Raising a lower bound a few operators at a time: the valence electrons of AsCl at 2.50 Å

AsCl, with its nuclei 2.50 Å apart along z. We keep 12 electrons in 8 localized RHF/def2-TZVP orbitals, and freeze the other 38. Filled in the mean field: 1 = s(Cl), 2 = s(As), 3 = px(As), 4 = py(Cl), 5 = px(Cl), 6 = σ(As–Cl). Empty: 7 = py(As), 8 = σ*(As–Cl).

Let a_p and b_p remove an up and a down electron from orbital p, and E_pq = a_p†a_q + b_p†b_q. Then H = Σ h_pq E_pq + ½ Σ (pq|rs) (E_pq E_rs − δ_qr E_ps) is defined by these rounded integrals, with h_pq = h_qp and (pq|rs) = (qp|rs) = (rs|pq). Any others are set to zero. That can drop small repulsion integrals, apart from their mean field, which we add to h. With that and the rounding, this H is only a model of the active space. Energies are in millihartree.
h11 = −4890, h22 = −3570, h33 = −3098, h44 = −4307, h55 = −4341, h66 = −4516, h77 = −3134, h88 = −3544, h12 = 28, h16 = −337, h18 = 116, h26 = −194, h28 = −332, h35 = −55, h47 = 204, h68 = 448
(11|11) = 607, (11|22) = 176, (11|33) = 178, (11|44) = 502, (11|55) = 518, (11|66) = 417, (11|77) = 193, (11|88) = 293, (22|22) = 463, (22|33) = 401, (22|44) = 196, (22|55) = 189, (22|66) = 271, (22|77) = 392, (22|88) = 351, (33|33) = 391, (33|44) = 196, (33|55) = 193, (33|66) = 262, (33|77) = 342, (33|88) = 314, (44|44) = 495, (44|55) = 452, (44|66) = 417, (44|77) = 213, (44|88) = 292, (55|55) = 520, (55|66) = 419, (55|77) = 202, (55|88) = 291, (66|66) = 508, (66|77) = 267, (66|88) = 361, (77|77) = 377, (77|88) = 313, (88|88) = 352
(14|14) = 98, (15|15) = 105, (16|16) = 47, (17|17) = 5, (18|18) = 31, (23|23) = 87, (26|26) = 17, (27|27) = 82, (28|28) = 61, (36|36) = 7, (37|37) = 22, (38|38) = 19, (45|45) = 27, (46|46) = 32, (47|47) = 18, (48|48) = 11, (56|56) = 30, (58|58) = 10, (67|67) = 6, (68|68) = 89, (78|78) = 18
(11|16) = −20, (11|18) = 35, (11|26) = 6, (11|28) = 38, (11|47) = −65, (11|68) = −128, (22|12) = −3, (22|16) = 12, (22|18) = −28, (22|26) = −3, (22|28) = −15, (22|35) = −3, (22|47) = 33, (22|68) = 78, (33|12) = −4, (33|16) = 13, (33|18) = −25, (33|26) = 6, (33|28) = 6, (33|47) = 26, (33|68) = 61, (44|12) = −3, (44|16) = 25, (44|18) = −5, (44|26) = 12, (44|28) = 41, (44|35) = 3, (44|47) = −56, (44|68) = −102, (55|16) = 23, (55|26) = 11, (55|28) = 40, (55|35) = 3, (55|47) = −50, (55|68) = −108, (66|12) = −7, (66|16) = 57, (66|18) = −35, (66|26) = 29, (66|28) = 57, (66|35) = 9, (66|47) = −24, (66|68) = −74, (77|12) = −4, (77|16) = 13, (77|18) = −23, (77|26) = 6, (77|28) = 8, (77|47) = 29, (77|68) = 54, (88|12) = −4, (88|16) = 22, (88|18) = −24, (88|26) = 13, (88|28) = 20, (88|47) = 4, (88|68) = 12
(12|16) = −4, (12|18) = 4, (12|26) = −3, (12|28) = −5, (13|15) = −3, (14|17) = −23, (14|27) = 6, (14|46) = 26, (14|48) = −8, (14|78) = 5, (15|23) = 7, (15|36) = 6, (15|56) = 24, (15|58) = −9, (16|18) = −37, (16|26) = 4, (16|28) = 6, (16|35) = 4, (16|68) = −12, (17|27) = −3, (17|46) = −5, (17|78) = −3, (18|26) = −4, (18|28) = −3, (18|47) = −5, (18|68) = −5, (23|25) = −3, (23|36) = 4, (23|38) = 8, (23|56) = 8, (24|27) = 12, (24|78) = 3, (26|28) = 31, (26|35) = 3, (26|68) = 5, (27|46) = 9, (27|48) = 4, (27|67) = 3, (27|78) = 9, (28|35) = 5, (28|68) = −6, (34|37) = 4, (36|38) = 10, (36|56) = 6, (38|56) = 4, (45|57) = −5, (46|48) = −14, (46|78) = 10, (47|68) = 31, (48|67) = 4, (56|58) = −15, (67|78) = 9

E₀ is the lowest energy of this finite-basis H for 12 electrons with total spin 0. ⟨H⟩ is linear in the moments γ_pq = ⟨E_pq⟩ and Γ(pq|rs) = ⟨E_pq E_rs⟩ − δ_qr γ_ps, the spin-free one- and two-electron reduced density matrices (RDMs). As H is real, we can take the state to be real, with γ_pq = γ_qp and Γ(pq|rs) = Γ(rs|pq) = Γ(qp|sr). Minimizing ⟨H⟩ over all values of the moments that meet a chosen set of necessary conditions is a semidefinite program, and gives a lower bound (the variational 2-RDM method, or bootstrap).

Our operators are the excitations E_pq, the triplet excitations M_pq = √6 b_p†a_q, the singlet pairs S_pq = b_q a_p + b_p a_q, the triplet pairs T_pq = √6 a_q a_p, the hole pairs S† and T†, and c_p = √2 a_p and c†. The square roots only clear fractions. Averaging a state over all directions of its spin leaves γ and Γ unchanged, so we always do so, for trial states too. Then γ and Γ determine the averages of our operators' products. Normal ordering gives
⟨E_pq†E_rs⟩ = δ_pr γ_qs + Γ(qp|rs)
⟨S_pq†S_rs⟩ = Γ(pr|qs) + Γ(ps|qr)

The N-representability conditions that we impose are:
- Sum rules, two for the number of electrons and one for the total spin: Σ γ_pp = 12, Σ_r Γ(pq|rr) = 11γ_pq and Σ_r Γ(pr|rq) = −4γ_pq.
- Box bounds: 0 ≤ γ_pp ≤ 2, 0 ≤ Γ(pp|qq) ≤ 4, and any other γ is within ±1 and Γ within ±2.
- ⟨A†A⟩ ≥ 0 for each single operator A above.
- The square O†O has ⟨O†O⟩ ≥ 0 for every real combination O of the operators in a chosen basis, so that their moment matrix ⟨A†B⟩ is positive semidefinite. It has a block for each type of operator, and the constant 1 counts as type E. Complete blocks give the P (S, T), Q (S†, T†) and G (E, M) conditions.

This H is small enough to diagonalize, so we do that first. To make a trial state, we take the main kets of the exact lowest state, and optimize and round their amplitudes. This trial state, which we don't normalize, gives an upper bound. In its kets, pq creates the singlet pair a_p†b_q† + a_q†b_p†, and pp creates a_p†b_p†.
ψ = 500|11 22 33 44 55 66⟩ − 274|11 22 44 55 66 77⟩ − 63|11 22 33 44 55 88⟩ − 59|11 22 35 44 66 77⟩ + 38|11 22 44 55 77 88⟩ − 26|11 33 44 55 66 88⟩ + 25|11 22 33 47 55 66⟩ − 24|11 22 33 47 55 68⟩ − 19|11 33 44 55 66 77⟩ − 15|11 22 33 55 66 77⟩ − 15|11 22 44 55 68 77⟩ + 15|11 44 55 66 77 88⟩ − 14|11 26 33 44 55 88⟩ − 14|16 22 33 44 55 88⟩ + 11|11 22 33 44 55 68⟩ + 11|11 22 35 44 68 77⟩ − 11|11 22 44 55 66 88⟩ + 10|11 22 33 47 55 88⟩ + 9|11 26 44 55 77 88⟩ + 9|16 22 44 55 77 88⟩ − 9|22 33 44 55 66 88⟩ + 7|18 22 44 55 66 77⟩ + 6|18 22 33 47 55 66⟩ + 6|22 44 55 66 77 88⟩ − 5|11 22 33 44 66 77⟩ − 5|11 22 33 55 66 88⟩ + 5|11 22 33 55 68 77⟩ + 5|11 35 44 66 77 88⟩ − 5|18 22 33 44 55 66⟩ − 4|11 22 33 44 66 88⟩ + 4|11 22 55 66 77 88⟩ + 4|11 28 33 47 55 66⟩ − 4|11 33 47 55 66 88⟩ + 3|11 22 33 46 55 78⟩ + 3|11 26 33 47 55 88⟩ − 3|11 27 33 48 55 66⟩ − 3|11 28 35 44 66 77⟩ + 3|16 22 33 47 55 88⟩ + 2|11 22 33 44 68 77⟩ + 2|11 33 44 55 77 88⟩ − 2|18 22 35 44 66 77⟩
Its energy is U ≈ −28249.941, and its correlation energy, counted from its first ket, is 38. The orbitals hold 2.00, 1.99, 1.53, 1.99, 1.98, 1.95, 0.51 and 0.06 electrons, each rounded separately. By the gap we mean U minus the lower bound, and by a gain or loss a rise or fall of the lower bound. We also solve with complete blocks beforehand, and use that bound and E₀ to judge our progress and decide when to stop.

We start from 128 operators, and add 6 by a quick search that, after each solve, takes the candidate with the highest estimated gain per operator. That gives this basis:
Complete blocks: M, S†, T†
Block E: 1, E33, E35, E68, E74, E86
The bound is then −28269.36.

At each step we look for single operators or small groups that would rule out the current minimizer, and shortlist them, mainly by cheap estimates that use ψ. We try each candidate by solving again, and keep the one that raises the bound most per operator. Those that we show or work through are picked afterwards: the winner, and a sample that favours large gains and violations. Choices are made before rounding, and ties or very near ties are broken arbitrarily. Gains, losses and computed bounds follow from the rounded gaps, so a very small gain or loss shows as zero. Moments, matrix entries, weights and other diagnostics are each rounded from unrounded values, so they can disagree in the last digits, or show as zero when small. Numbers are computed in floating point unless they are called proved. Proved bounds are rounded outwards, and the windows between them come from the printed numbers, as do percentages. By the minimizer we mean the optimal moments, taken near their analytic centre if they aren't unique.

The dual solution is a certificate: it writes ⟨H⟩ as the bound plus nonnegative terms, such as weighted squares. A term's slack is its value in ψ, so the slacks add up to the gap and show where the bound, or ψ, falls short. In a tight certificate, an operator's square can therefore have a large weight only if the operator nearly annihilates ψ. A certificate's split into squares isn't unique, so squares that we quote in different places can come from different splits. If a square averages to −v at the minimizer, forcing it up to zero should raise the bound by about kv²/2, where k is its stiffness. A new operator often gains more than that, since it allows other squares too. One extra solve gives the stiffness of every square: 1/k = gᵀ(∇²Φ)⁻¹g, where g is the gradient of that average with respect to the independent moments, and Φ = −μ Σ log det is the interior-point solver's barrier, summed over the blocks and scalar inequalities, at the central path's point with μ = gap/200.

Step 1. The gap is 19.42. We try 24 candidates, and show 7.
Terms with most slack, taking at most one from each block: the square of E68 + 0.23 E74 + 0.2 E35 − 0.22 + … with weight 104 has 4.8; the square of M78 + 0.59 M14 + 0.33 M48 − 0.21 M27 + … with weight 15 has 3.8; the square of S22† + 0.73 S66† − 0.58 S68† − 0.42 S26† + … with weight 49 has 3.3.
add | lowest eigenvector of the enlarged matrix | eigenvalue −v | eigenvector's square in ψ | k | kv²/2 | gain
E28 | 0.8 E28 − 0.5 E68 − 0.2 E74 − 0.2 E35 + … | −0.049 | 0.071 | 450 | 0.54 | 0.73
E28, E77 | 0.6 E68 − 0.5 E28 + 0.3 E77 − 0.4 + … | −0.13 | 0.070 | 480 | 4.1 | 7.78
E47 | 0.7 E68 + 0.6 E47 + 0.2 E74 + 0.2 E86 + … | −0.041 | 0.078 | 180 | 0.15 | 0.87
E53 | 0.8 E68 + 0.3 E53 + 0.2 E74 − 0.3 + … | −0.019 | 0.035 | 360 | 0.06 | 0.25
E55, E77 | 0.8 E68 + 0.4 E77 − 0.3 E55 + 0.3 E33 + … | −0.14 | 0.050 | 270 | 2.6 | 4.95
E77 | 0.7 E68 + 0.3 E77 + 0.2 E33 − 0.5 + … | −0.083 | 0.043 | 580 | 2.0 | 4.83
E82 | 0.9 E68 + 0.2 E74 − 0.07 E82 − 0.2 + … | −0.0090 | 0.041 | 10000 | 0.41 | 0.81
We keep E77, which counts the electrons in py(As). The sum E33 + E77 counts the electrons in px(As) and py(As) together, and that number fluctuates much less than its parts: its variance is 0.042 in ψ, against 0.75 for E77 alone. The new certificate has E77 in the square of E68 + 0.28 E33 + 0.23 E77 + 0.15 E86 − 0.61 + …, with weight 134, and its cross terms with E77 supply 70 of the coefficient 108 of Γ(68|77) in ⟨H⟩.

Step 2. The gap is 14.59. We try 24 candidates, and show 7.
Slack in each block or other part of the certificate, leaving out any that rounds to zero: E 2.6, M 5.4, S† 4.5, T† 2.1.
The minimizer has Γ(28|47) = 0.29 (0.03 in ψ; coefficient 0 in ⟨H⟩) and Γ(47|68) = −0.30 (−0.14 in ψ; coefficient 62 in ⟨H⟩, counting every term with this moment). For A = E28, B = E68, C = E74 and D = E86,
⟨A†A⟩ = γ88 + Γ(28|82) = 0.030
⟨A†B⟩ = Γ(28|86) = −0.022, ⟨B†B⟩ = γ88 + Γ(68|86) = 0.10
⟨A†C⟩ = Γ(28|47) = 0.287, ⟨B†C⟩ = Γ(47|68) = −0.30, ⟨C†C⟩ = γ44 + Γ(47|74) = 1.64
⟨A†D⟩ = Γ(28|68) = 0.12, ⟨B†D⟩ = Γ(68|68) = −0.26, ⟨C†D⟩ = Γ(47|86) = −0.02, ⟨D†D⟩ = γ66 + Γ(68|86) = 1.90
So O = A − 0.6B − 0.3C − 0.2D has ⟨O†O⟩ = −0.077, against 0.11 in ψ.
Adding E28 would give the enlarged matrix the lowest eigenvalue −0.068, whose eigenvector's square has stiffness 640, which suggests a gain of 1.5. It gains 2.95.
Other candidates:
add | eigenvector | −v | in ψ | k | kv²/2 | gain
E22 | 0.6 E68 + 0.2 E33 + 0.2 E22 − 0.8 + … | −0.0044 | 0.0054 | 38000 | 0.37 | 1.77
E28, E47, E82 | 0.6 E47 − 0.5 E28 + 0.5 E68 + 0.2 E74 + … | −0.19 | 0.086 | 260 | 4.7 | 7.81
E47 | 0.7 E47 + 0.6 E68 + 0.2 E74 + 0.2 E86 + … | −0.10 | 0.061 | 470 | 2.4 | 4.12
E53 | 0.6 E68 + 0.5 E53 + 0.3 E33 − 0.5 + … | −0.0047 | 0.012 | 1400 | 0.02 | 0.17
E82 | 0.9 E68 + 0.2 E33 − 0.06 E82 − 0.4 + … | −0.0073 | 0.017 | 12000 | 0.32 | 1.10
S33, S77, S88 | 0.8 S88 + 0.6 S77 + 0.3 S33 | −0.064 | 0.10 | 16 | 0.03 | 0.08
We keep E47, which moves an electron from py(As) to py(Cl). Since E47 puts an electron into the nearly full py(Cl), it nearly annihilates ψ, and its square averages to only 0.027 there. The new certificate has E47 in the square of E68 + 0.4 E33 + 0.31 E47 − 0.91 + …, with weight 124, and its cross terms with E47 supply 31 of the coefficient 52 of Γ(33|47) in ⟨H⟩.

Step 3. The gap is 10.47. We try 22 candidates, and show 7.
Slack by part: E 1.8, M 3.2, S† 3.2, T† 2.3.
Terms with most slack: the square of E68 + 0.4 E33 + 0.38 E77 − 0.91 + … with weight 124 has 1.8; the square of S22† + 0.23 S33† + 0.2 S77† + 0.18 S11† + … with weight 97 has 1.7.
The minimizer has Γ(28|47) = 0.24 (0.03 in ψ; coefficient 0 in ⟨H⟩). For A = E28, B = E74, C = E82 and D = E44,
⟨A†A⟩ = γ88 + Γ(28|82) = 0.026
⟨A†B⟩ = Γ(28|47) = 0.243, ⟨B†B⟩ = γ44 + Γ(47|74) = 1.56
⟨A†C⟩ = Γ(28|28) = −0.169, ⟨B†C⟩ = Γ(28|74) = 0.00, ⟨C†C⟩ = γ22 + Γ(28|82) = 1.90
⟨A†D⟩ = Γ(28|44) = 0.04, ⟨B†D⟩ = Γ(44|47) = 0.15, ⟨C†D⟩ = Γ(28|44) = 0.04, ⟨D†D⟩ = γ44 + Γ(44|44) = 3.84
So O = A − 0.2B + 0.1C − 0.01D has ⟨O†O⟩ = −0.023, against 0.055 in ψ.
Adding E28, E44 and E82 would give eigenvalue −0.10 and stiffness 450, so we expect 2.3. They gain 4.10, and separately they gain 2.88, 0.34 and 1.73.
Other candidates:
add | eigenvector | −v | in ψ | k | kv²/2 | gain
E22 | 0.5 E68 + 0.2 E33 + 0.2 E22 − 0.8 + … | −0.0047 | 0.0030 | 51000 | 0.56 | 1.94
E28 | 0.8 E28 − 0.5 E68 − 0.2 E47 + 0.2 + … | −0.054 | 0.038 | 880 | 1.3 | 2.88
E28, E66, E82 | 0.7 E28 − 0.4 E47 − 0.4 E68 + 0.2 E66 + … | −0.10 | 0.040 | 470 | 2.4 | 3.99
E28, E82 | 0.7 E28 − 0.4 E68 − 0.4 E47 + 0.2 + … | −0.087 | 0.042 | 490 | 1.9 | 3.69
E53 | 0.5 E68 + 0.5 E53 + 0.3 E33 − 0.6 + … | −0.0073 | 0.0093 | 2600 | 0.07 | 0.48
S33, S77, S88 | 0.8 S88 + 0.5 S77 + 0.3 S33 | −0.072 | 0.10 | 17 | 0.04 | 0.11
We keep E28, which moves an electron from σ*(As–Cl) to s(As). Since E28 puts an electron into the nearly full s(As), it nearly annihilates ψ, and its square averages to only 0.0083 there. The new certificate has E28 in the square of E68 + 0.44 E33 − 0.38 E28 − 0.96 + …, with weight 112.

Step 4. The gap is 7.59. We try 21 candidates, and show 8.
Terms with most slack: the square of E68 + 0.44 E33 + 0.41 E77 − 0.96 + … with weight 112 has 1.8; the square of S22† + 0.23 S33† + 0.2 S77† + 0.19 S66† + … with weight 105 has 1.2.
The off-diagonal moments that lower the minimizer's energy most, relative to ψ, are Γ(11|47) = 0.17 (0.12 in ψ; coefficient −130 in ⟨H⟩), γ28 = 0.014 (0.006 in ψ; coefficient −664 in ⟨H⟩) and Γ(47|55) = 0.16 (0.12 in ψ; coefficient −100 in ⟨H⟩).
add | eigenvector | −v | in ψ | k | kv²/2 | gain
E12 | 0.6 E68 − 0.4 E12 + 0.3 E47 − 0.5 + … | −0.0012 | 0.0063 | 21000 | 0.02 | 0.09
E22 | 0.5 E68 + 0.2 E33 + 0.2 E22 − 0.8 + … | −0.0025 | 0.0032 | 62000 | 0.19 | 0.75
E44, E82 | 0.6 E68 − 0.6 E28 − 0.3 E44 + 0.3 E47 + … | −0.015 | 0.0056 | 6100 | 0.69 | 1.22
E53 | 0.6 E68 + 0.6 E53 + 0.2 E47 − 0.4 + … | −0.0084 | 0.010 | 2000 | 0.07 | 0.45
E55 | 0.8 E68 − 0.4 E55 + 0.3 E33 + 0.2 E47 + … | −0.0010 | 0.0086 | 19000 | 0.01 | 0.11
E66 | 0.8 E68 + 0.4 E47 + 0.2 E33 − 0.2 E66 + … | −0.0020 | 0.010 | 19000 | 0.04 | 0.22
E82 | 0.6 E28 − 0.5 E68 + 0.07 E82 + 0.5 + … | −0.0068 | 0.0045 | 15000 | 0.35 | 0.81
E88 | 0.9 E68 + 0.4 E47 + 0.2 E88 + 0.1 E86 + … | −0.0020 | 0.011 | 4100 | 0.01 | 0.06
We keep E82, which moves an electron from s(As) to σ*(As–Cl). The new certificate has E82 in the square of E68 − 0.52 E28 − 0.06 E82 − 1.05 + …, with weight 86, and its cross terms with E82 supply −10 of the coefficient −12 of Γ(28|68) in ⟨H⟩.

Step 5. The gap is 6.78. We try 20 candidates, and show 9.
Slack by part: E 1.3, M 2.6, S† 2.1, T† 0.8.
add | eigenvector | −v | in ψ | k | kv²/2 | gain
E16 | 0.7 E68 + 0.5 E16 + 0.3 E47 − 0.2 + … | −0.0020 | 0.0071 | 22000 | 0.04 | 0.21
E22 | 0.5 E68 + 0.2 E33 + 0.2 E22 − 0.8 + … | −0.0022 | 0.0023 | 75000 | 0.18 | 0.70
E26 | 0.7 E28 − 0.3 E26 − 0.3 E68 + 0.5 + … | −0.00079 | 0.0019 | 38000 | 0.01 | 0.09
E44 | 0.8 E68 − 0.3 E44 − 0.3 E28 + 0.3 + … | −0.0052 | 0.0056 | 14000 | 0.19 | 0.41
E44, E53 | 0.6 E68 + 0.6 E53 − 0.3 E44 + 0.3 E47 + … | −0.015 | 0.0088 | 2000 | 0.23 | 0.98
E53 | 0.6 E68 + 0.6 E53 + 0.2 E47 − 0.4 + … | −0.0083 | 0.0095 | 2300 | 0.08 | 0.44
E62 | 0.8 E68 + 0.4 E28 + 0.3 E47 + 0.1 E62 + … | −0.00051 | 0.010 | 14000 | <0.01 | 0.03
E66 | 0.8 E68 + 0.4 E47 − 0.2 E66 + 0.2 E86 + … | −0.0032 | 0.0087 | 15000 | 0.08 | 0.30
E88 | 0.8 E68 + 0.4 E47 + 0.4 E28 + 0.2 E88 + … | −0.0048 | 0.011 | 3600 | 0.04 | 0.17
We keep E22, which counts the electrons in s(As). The new certificate has E22 in the square of E68 + 0.52 E33 + 0.33 E22 + 0.18 E86 − 1.79 + …, with weight 115, and its cross terms with E22 supply 91 of the coefficient 156 of Γ(22|68) in ⟨H⟩.

Step 6. The gap is 6.08. We try 19 candidates, and show 10.
The minimizer has Γ(78|78) = −0.11 (0.02 in ψ; coefficient 18 in ⟨H⟩), Γ(38|38) = −0.20 (−0.03 in ψ; coefficient 19 in ⟨H⟩), Γ(33|33) = 1.43, Γ(37|37) = −0.79, Γ(77|77) = 0.57 and Γ(88|88) = 0.07. For O = S88 + 0.7 S77 + 0.5 S33,
⟨O†O⟩ = 2Γ(88|88) + 0.98Γ(77|77) + 0.5Γ(33|33) + 2.8Γ(78|78) + 2Γ(38|38) + 1.4Γ(37|37) = 0.14 + 0.56 + 0.72 − 0.31 − 0.40 − 1.11 = −0.40, against 0.19 in ψ.
Adding S33, S77 and S88 would give eigenvalue −0.24 and stiffness 53, so we expect 1.5. They gain 1.08.
Other candidates:
add | eigenvector | −v | in ψ | k | kv²/2 | gain
E11 | 0.8 E68 + 0.4 E47 − 0.3 E11 + 0.2 E28 + … | −0.00078 | 0.0072 | 26000 | 0.01 | 0.10
E16 | 0.6 E68 + 0.5 E47 + 0.5 E16 + 0.2 E28 + … | −0.0022 | 0.0071 | 11000 | 0.03 | 0.24
E26 | 0.7 E68 + 0.5 E47 + 0.4 E26 − 0.3 + … | −0.0012 | 0.0074 | 12000 | 0.01 | 0.21
E44, E53, E88 | 0.6 E53 + 0.6 E68 + 0.5 E47 − 0.2 E44 + … | −0.021 | 0.0067 | 2000 | 0.44 | 1.45
E53 | 0.7 E53 + 0.5 E68 + 0.4 E47 + 0.2 E33 + … | −0.012 | 0.011 | 2000 | 0.14 | 0.54
E53, E88 | 0.6 E53 + 0.5 E68 + 0.5 E47 + 0.2 E88 + … | −0.018 | 0.0089 | 1500 | 0.24 | 1.40
E55 | 0.7 E68 − 0.4 E55 + 0.4 E47 + 0.2 E33 + … | −0.0015 | 0.0066 | 25000 | 0.03 | 0.18
E66 | 0.7 E68 + 0.6 E47 − 0.2 E66 + 0.1 E86 + … | −0.0040 | 0.0081 | 8800 | 0.07 | 0.38
E88 | 0.7 E47 + 0.6 E68 + 0.3 E88 − 0.1 + … | −0.0076 | 0.010 | 2300 | 0.07 | 0.72
We keep E88, which counts the electrons in σ*(As–Cl).

Step 7. The gap is 5.36. We try 18 candidates, and show 5.
The minimizer has Γ(38|38) = −0.178 (−0.03 in ψ; coefficient 19 in ⟨H⟩), γ33 = 1.46, γ88 = 0.0691 and Γ(38|83) = −0.0505. For O = E38 + 0.13 E83,
⟨O†O⟩ = [γ88 + Γ(38|83)] + 0.0169[γ33 + Γ(38|83)] + 0.26Γ(38|38) = 0.0186 + 0.0238 − 0.0463 = −0.0039, against 0.031 in ψ.
Adding E38 and E83 would give eigenvalue −0.0039 and stiffness 230, so we expect less than 0.01. They gain 0.00.
Other candidates:
add | eigenvector | −v | in ψ | k | kv²/2 | gain
E18 | 0.8 E18 − 0.4 E47 − 0.3 E68 + 0.2 + … | −0.0022 | 0.0045 | 6100 | 0.01 | 0.04
E38, E83, E85 | E38 + 0.1 E83 − 0.021 E85 | −0.0047 | 0.031 | 220 | <0.01 | 0.00
E53 | 0.7 E53 + 0.5 E68 + 0.4 E47 − 0.2 + … | −0.011 | 0.0072 | 2500 | 0.15 | 0.68
S33, S77, S88 | 0.7 S88 + 0.5 S77 + 0.4 S33 | −0.20 | 0.10 | 51 | 1.0 | 0.93
We keep E53, which moves an electron from px(As) to px(Cl).

Step 8. The gap is 4.68. We try 17 candidates, and show 8.
Slack by part: E 0.82, M 2.05, S† 1.58, T† 0.23.
The minimizer has Γ(38|38) = −0.19 (−0.03 in ψ; coefficient 19 in ⟨H⟩), Γ(78|78) = −0.07 (0.02 in ψ; coefficient 18 in ⟨H⟩), Γ(33|33) = 1.52, Γ(37|37) = −0.77, Γ(77|77) = 0.48 and Γ(88|88) = 0.06. For O = S88 + 0.8 S77 + 0.5 S33,
⟨O†O⟩ = 2Γ(88|88) + 1.28Γ(77|77) + 0.5Γ(33|33) + 3.2Γ(78|78) + 2Γ(38|38) + 1.6Γ(37|37) = 0.12 + 0.61 + 0.76 − 0.22 − 0.38 − 1.23 = −0.34, against 0.18 in ψ.
Adding S33, S77 and S88 would give eigenvalue −0.18 and stiffness 52, so we expect 0.84. They gain 0.81.
Other candidates:
add | eigenvector | −v | in ψ | k | kv²/2 | gain
E18 | 0.8 E18 − 0.3 E68 − 0.3 E47 + 0.3 + … | −0.0019 | 0.0034 | 8400 | 0.02 | 0.04
E18, E44, E81 | 0.6 E18 − 0.6 E68 − 0.4 E47 + 0.3 E44 + … | −0.0067 | 0.0021 | 4600 | 0.10 | 0.63
E18, E81 | 0.7 E18 − 0.5 E68 − 0.4 E47 + 0.2 + … | −0.0048 | 0.0036 | 4700 | 0.05 | 0.56
E44 | 0.8 E68 − 0.4 E44 + 0.3 E47 + 0.2 E22 + … | −0.00073 | 0.0034 | 20000 | 0.01 | 0.05
E44, E81 | 0.7 E68 + 0.4 E47 − 0.3 E44 + 0.2 E53 + … | −0.0039 | 0.0022 | 15000 | 0.11 | 0.59
E55 | 0.5 E28 + 0.5 E68 + 0.5 E53 − 0.2 E55 + … | −0.00031 | 0.0032 | 13000 | <0.01 | 0.01
E81 | 0.6 E68 + 0.5 E47 + 0.4 E28 − 0.04 E81 + … | −0.0021 | 0.0034 | 14000 | 0.03 | 0.53
We keep E81, which moves an electron from s(Cl) to σ*(As–Cl).

Step 9. The gap is 4.15. We try 16 candidates, and show 3.
Terms with most slack: the square of M46 + 0.89 M78 − 0.52 M14 − 0.34 M42 + … with weight 13 has 1.0; the square of S22† + 0.38 S66† + 0.31 S33† + 0.24 S26† + … with weight 73 has 0.6.
The minimizer has Γ(38|38) = −0.19 (−0.03 in ψ; coefficient 19 in ⟨H⟩), Γ(78|78) = −0.067 (0.02 in ψ; coefficient 18 in ⟨H⟩), Γ(33|33) = 1.52, Γ(36|36) = 0.03, Γ(37|37) = −0.77, Γ(66|66) = 1.93, Γ(67|67) = 0.00, Γ(68|68) = −0.26, Γ(77|77) = 0.48 and Γ(88|88) = 0.06. For O = S88 + 0.7 S77 + 0.4 S33 + 0.1 S66,
⟨O†O⟩ = 2Γ(88|88) + 0.98Γ(77|77) + 0.32Γ(33|33) + 0.02Γ(66|66) + 2.8Γ(78|78) + 1.6Γ(38|38) + 0.4Γ(68|68) + 1.12Γ(37|37) + 0.28Γ(67|67) + 0.16Γ(36|36) = 1.12 (diagonal) − 1.45 (cross terms) = −0.33, against 0.10 in ψ.
Adding S33, S66, S77 and S88 would give eigenvalue −0.21 and stiffness 57, so we expect 1.3. They gain 1.17.
Other candidates:
add | eigenvector | −v | in ψ | k | kv²/2 | gain
E36, E38, E56, E83 | 0.9 E38 + 0.5 E56 + 0.1 E83 + 0.08 E36 | −0.012 | 0.019 | 540 | 0.04 | 0.06
S33, S77, S88 | 0.7 S88 + 0.6 S77 + 0.4 S33 | −0.18 | 0.10 | 52 | 0.84 | 0.80
We keep S33, S66, S77 and S88. To see why S88 and S66 go together, note that S88|11 22 33 44 55 88⟩ = S66|11 22 33 44 55 66⟩. These kets have amplitudes −63 and 500 in ψ, so they cancel in S88 + 0.13 S66. Its square averages to 0.034 in ψ, against 0.093 for S88 alone. The new certificate has S66 in the square of S88 + 0.37 S77 + 0.25 S33 + 0.13 S66, with weight 8.3, and its cross terms with S66 supply 1.1 of the coefficient 7 of Γ(36|36) in ⟨H⟩.

Step 10. The gap is 2.975. We try 28 candidates, and show 7.
Terms with most slack: the square of S88 + 0.37 S77 + 0.25 S33 + 0.13 S66 with weight 8.3 has 0.5; the square of E68 + 0.67 E33 + 0.61 E77 − 2.52 + … with weight 129 has 0.41; the square of S22† + 0.25 S11† + 0.24 S55† + 0.23 S44† + … with weight 120 has 0.29.
add | eigenvector | −v | in ψ | k | kv²/2 | gain
E16 | 0.6 E16 − 0.4 E28 − 0.3 E68 − 0.3 E47 + … | −0.00051 | 0.0022 | 43000 | 0.006 | 0.068
E62 | 0.4 E47 + 0.4 E68 + 0.1 E62 − 0.6 + … | −0.00054 | 0.0015 | 47000 | 0.007 | 0.197
S22 | 0.9 S88 + 0.3 S77 + 0.2 S33 + 0.06 S22 + … | −0.017 | 0.035 | 2400 | 0.35 | 0.182
S22, S35 | 0.8 S88 + 0.4 S77 + 0.3 S33 + 0.1 S66 + … | −0.029 | 0.025 | 420 | 0.18 | 0.243
S35 | 0.8 S88 + 0.5 S77 + 0.3 S33 − 0.1 S35 + … | −0.012 | 0.035 | 430 | 0.031 | 0.077
S44 | 0.9 S88 + 0.3 S77 + 0.2 S33 + 0.021 S44 + … | −0.0018 | 0.045 | 3300 | 0.005 | 0.016
S68 | 0.8 S88 + 0.4 S68 + 0.3 S77 + 0.2 S33 + … | −0.0080 | 0.034 | 1600 | 0.051 | 0.083
We keep E62, which moves an electron from s(As) to σ(As–Cl).

Step 11. The gap is 2.778. We try 27 candidates, and show 9.
add | eigenvector | −v | in ψ | k | kv²/2 | gain
E44 | 0.7 E68 + 0.4 E47 + 0.3 E28 − 0.3 E44 + … | −0.0012 | 0.0021 | 29000 | 0.021 | 0.057
E66 | 0.7 E28 + 0.3 E88 + 0.3 E47 + 0.2 E66 + … | −0.0010 | 0.0043 | 15000 | 0.008 | 0.077
S11 | 0.9 S88 + 0.3 S77 + 0.2 S33 + 0.017 S11 + … | −0.0012 | 0.043 | 4500 | 0.003 | 0.012
S16, S22, S35 | 0.9 S88 + 0.4 S77 + 0.3 S33 + 0.1 S66 + … | −0.032 | 0.021 | 520 | 0.27 | 0.319
S22 | 0.9 S88 + 0.3 S77 + 0.2 S33 + 0.06 S22 + … | −0.017 | 0.034 | 2600 | 0.38 | 0.193
S22, S26, S35 | 0.9 S88 + 0.4 S77 + 0.3 S33 + 0.1 S66 + … | −0.031 | 0.021 | 490 | 0.24 | 0.303
S22, S35 | 0.8 S88 + 0.4 S77 + 0.3 S33 + 0.1 S66 + … | −0.027 | 0.025 | 480 | 0.17 | 0.245
S35 | 0.8 S88 + 0.4 S77 + 0.3 S33 − 0.09 S35 + … | −0.010 | 0.035 | 500 | 0.025 | 0.069
S44 | 0.9 S88 + 0.3 S77 + 0.2 S33 + 0.021 S44 + … | −0.0017 | 0.044 | 3800 | 0.005 | 0.016
We keep S22, which takes a singlet pair from s(As).

Step 12. The gap is 2.585. We try 28 candidates.
As a check, we then solve for each operator not yet in block S, with these gains: S11 → 0.017; S12 → 0.000; S13 → 0.000; S14 → 0.000; S15 → 0.000; S16 → 0.084; S17 → 0.000; S18 → 0.006; S23 → 0.000; S24 → 0.000; S25 → 0.000; S26 → 0.065; S27 → 0.000; S28 → 0.012; S34 → 0.000; S35 → 0.052; S36 → 0.000; S37 → 0.000; S38 → 0.000; S44 → 0.019; S45 → 0.000; S46 → 0.000; S47 → 0.000; S48 → 0.000; S55 → 0.007; S56 → 0.000; S57 → 0.000; S58 → 0.000; S67 → 0.000; S68 → 0.098; S78 → 0.000.
The best of these is also the best of our candidates. We keep S68, which takes a singlet pair from σ(As–Cl) and σ*(As–Cl).

Step 13. The gap is 2.487. We try 26 candidates, and show 7.
Slack by part: single operators 0.01, E 0.40, M 0.60, S 0.38, S† 0.94, T† 0.16.
add | eigenvector | −v | in ψ | k | kv²/2 | gain
E18, E44 | 0.7 E18 − 0.5 E68 + 0.3 E44 − 0.2 E47 + … | −0.0032 | 0.0014 | 7000 | 0.036 | 0.104
S16 | 0.9 S88 + 0.3 S68 + 0.2 S77 − 0.05 S16 + … | −0.0047 | 0.018 | 8200 | 0.091 | 0.083
S16, S26 | 0.9 S88 + 0.3 S68 + 0.2 S77 + 0.2 S33 + … | −0.010 | 0.013 | 5400 | 0.27 | 0.175
S26 | 0.9 S88 + 0.3 S68 + 0.2 S77 − 0.05 S26 + … | −0.0049 | 0.017 | 6900 | 0.083 | 0.081
S26, S35 | 0.9 S88 + 0.3 S77 + 0.3 S68 + 0.2 S33 + … | −0.010 | 0.014 | 780 | 0.039 | 0.117
S35 | 0.9 S88 + 0.3 S77 + 0.3 S68 − 0.07 S35 + … | −0.0054 | 0.019 | 790 | 0.012 | 0.041
S55 | 0.9 S88 + 0.4 S68 + 0.2 S77 + 0.012 S55 + … | −0.00052 | 0.021 | 10000 | 0.001 | 0.008
We keep S16 and S26. The new certificate has S16 in the square of S88 + 0.38 S68 + 0.17 S77 − 0.05 S16 + …, with weight 18, and its cross terms with S16 supply −3.7 of the coefficient −10 of Γ(18|68) in ⟨H⟩.

With 17 operators added, the bound is −28252.253 and the gap is 2.312. We stop here, because little is left to gain in this way.

To judge what completing one block would gain, we can add up kv²/2 over the negative eigenvectors that it would have at the last minimizer:
block | lowest eigenvalue | Σ kv²/2 | gain
E | −0.0073 | 0.14 | 0.319
S | −0.0086 | 0.033 | 0.119
T | 0.020 | 0 | 0.000
Completing every block, which gives all of P, Q and G, would leave a gap of 1.884. Adding the T1 and T2 conditions as well, ⟨O†O + OO†⟩ ≥ 0 for every cubic O, would leave 0.317.

A cheaper search takes the candidate with the highest score per operator at each step, without trying the others. Let −v be the lowest eigenvalue that the candidate's block would have at the minimizer, and s the average in ψ of that eigenvector's square. To offset the factors √6, we divide the violations in blocks M, T and T† by 3 before comparing them. From the same start, each score picks up to 13 operators, and stops sooner if it finds no candidate that fits. These are its picks, and the gap after each:
By the violation v: E77 → 14.59; E47 → 10.47; E28 → 7.59; S33, S77 and S88 → 7.26; S66 → 6.97; S35 → 6.83; S22 → 6.61; S26 → 6.50; E44 and E53 → 5.46; E82 → 4.57.
By the relative violation v/(v + s): E77 → 14.59; E47 → 10.47; E22 → 8.53; E28 → 6.84; E53 → 6.30; E88 → 5.45; E82 → 4.68; E81 → 4.15; E18 → 4.12; E62 → 3.95; E44 → 3.87; E55 → 3.81; E26 → 3.79.
By their product v²/(v + s): E77 → 14.59; E47 → 10.47; E28 → 7.59; S33, S35, S77 and S88 → 7.09; S22 and S66 → 6.61; E22, E44 and E82 → 4.10; E53 → 3.70.
By the estimate kv²/2, capped at gap × v/(v + s): E77 → 14.59; E47 → 10.47; E28 → 7.59; E44 and E82 → 6.37; S33, S35, S77 and S88 → 5.45; S66 → 5.15; E22 → 4.24; E53 → 3.84; E81 → 3.33.
The search above left 2.778 after 13 operators.

The sum-of-squares certificate for the conditions that we chose, rounded to rational numbers and verified in exact arithmetic, proves E₀ ≥ −28252.254. These are some of its main squares:
weight | operator | slack
165 | S22† + 0.13 S33† − 0.13 S12† + 0.12 S77† + … | 0.16
142 | E68 + 0.64 E33 + 0.59 E22 − 2.52 + … | 0.34
119 | M11 + 0.89 M88 + 0.87 M66 + 0.79 M33 + … | 0.11
27 | T58† − 0.47 T36† − 0.39 T25† + 0.21 T38† + … | 0.01
25 | M33 + 0.97 M44 + 0.92 M77 + 0.91 M55 + … | 0.12
18 | S88 + 0.38 S68 + 0.17 S77 + 0.14 S33 + … | 0.23
Note that T58†|11 22 35 44 66 77⟩ = −T38†|11 22 44 55 66 77⟩. These kets have amplitudes −59 and −274 in ψ, so they cancel in T58† + 0.22 T38†. Its square averages to 0.0051 in ψ, against 0.063 for T58† alone.

With the trial state, we have proved −28252.254 ≤ E₀ ≤ −28249.941, a window of 2.313, or 6.1% of ψ's correlation energy. Our earlier diagonalization gave E₀ ≈ −28250.213, so the lower bound is off by 2.041 and the upper by 0.272.